Effective mass along ∇x from the ground state's density, in a rectangular lattice with plane group p2mg

In the infinite continuum, H = −∇² + (∇²√ρ)/√ρ has ground state √ρ, where

ρ = 1 + 0.15 C₁ + 0.4 C₂ + 0.3 C₃
C₁ = cos y
C₂ = sin x sin y
C₃ = cos 2y

The coordinates are the phases of the reciprocal basis vectors, in which ∇² = ∂x² + 2∂y². For small k along ∇x the lowest band is φ|k|². Bound φ = m/m*, which is also a mean-field condensate's superfluid fraction at this density.

Bounds and percentage ranges are rounded outwards (lower limits down, upper ones up). Percentages come from the printed numbers.

For periodic u, the state √ρ exp(iκ(x + u)) has energy κ²J, where J = ⟨ρ|∇(x + u)|²⟩ is a mean over the cell. The best u is exact to order κ², so φ = min J. Subdividing the cell proves 0.29 ≤ ρ ≤ 1.51, so φ ≥ 0.29. By Cauchy–Schwarz, any conserved current also gives a lower bound. A uniform one gives φ ≥ 1/⟨1/ρ⟩ ≥ 0.86, and straight streamlines (Leggett) the mean of each line's harmonic mean, φ ≥ 0.94. At fixed x, ρ averages to 1, so no u(x) improves on φ ≤ 1.

Any u has a residual r = ∇·ρ∇(x + u), and correcting it would lower J by exactly ⟨r (−∇·ρ∇)⁻¹ r⟩. Replacing ρ there by its extremes puts the minimum between J − R/0.29 and J − R/1.51, where R = ⟨r (−∇²)⁻¹ r⟩. These five waves are needed, with −∇²f = tf:

wave | t | mean square
f₁ = cos x sin y | 3 | 1/4
f₂ = sin 2x | 4 | 1/2
f₃ = cos x sin 2y | 9 | 1/4
f₄ = sin 2x cos 2y | 12 | 1/4
f₅ = cos x sin 3y | 19 | 1/4

∇x·∇C₁ = 0, ∇x·∇C₂ = f₁ and ∇x·∇C₃ = 0. So u = 0 has r = 0.4 f₁ and R = 0.4²×(1/4)/3 ≈ 0.01333333, giving 0.954 ≤ φ ≤ 0.992. Next vary u in f₁.

−∇·(C₁∇f₁) = (5/2) f₃
−∇·(C₂∇f₁) = (1/2) f₂ − (3/2) f₄
−∇·(C₃∇f₁) = (1/2) f₁ + (7/2) f₅

With coefficient c₁, J = 1 − 0.2 c₁ + 0.7875 c₁². Near its minimum, u = 0.13 f₁ has J ≈ 0.98731 and
r = −0.0095 f₁ − 0.026 f₂ − 0.04875 f₃ + 0.078 f₄ − 0.1365 f₅.
Then R ≈ 0.000530 (its largest parts being 46% from f₅, 24% from f₄ and 16% from f₂), so 0.9854 ≤ φ ≤ 0.9870. The best u has the symmetry of ∇x·∇ρ, and all such waves up to a cutoff give:

symmetrized waves in u | J ≤ | φ ≥ | φ ≤ | width/(1 − φ) | time
1 with t ≤ 3 | 0.9874 | 0.9855 | 0.9870 | 11% | 0.8 ms
3 with t ≤ 6 | 0.9873 | 0.9856 | 0.9870 | 11% | 0.6 ms
7 with t ≤ 16 | 0.98700 | 0.98604 | 0.98682 | 5.9% | 0.6 ms
16 with t ≤ 33 | 0.986708 | 0.986632 | 0.986693 | 0.46% | 0.8 ms
36 with t ≤ 68 | 0.9866806 | 0.9866741 | 0.9866794 | 0.040% | 0.7 ms
80 with t ≤ 152 | 0.98667823 | 0.98667811 | 0.98667821 | 0.00075% | 5 ms

So 1.01350165 ≤ m*/m ≤ 1.01350176. Second order in ρ − 1 gives 1 − 0.01333333, which is provably too low, by 0.085% to 0.087% of 1 − φ. Along ∇y, φ lies in [0.9014, 0.9015], so that direction is heavier.

Changing the modulation gives:

ρ | second order | certified φ
1 + 0.075 C₁ + 0.2 C₂ + 0.15 C₃ | 0.9967 | [0.9967, 0.9968]
1 − 0.075 C₁ − 0.2 C₂ − 0.15 C₃ | 0.9967 | [0.9965, 0.9966]
1 + 0.4 C₂ + 0.3 C₃ | 0.9867 | [0.9867, 0.9868]
1 + 0.15 C₁ + 0.3 C₃ | 1 | 1
1 + 0.15 C₁ + 0.4 C₂ | 0.9867 | [0.9863, 0.9864]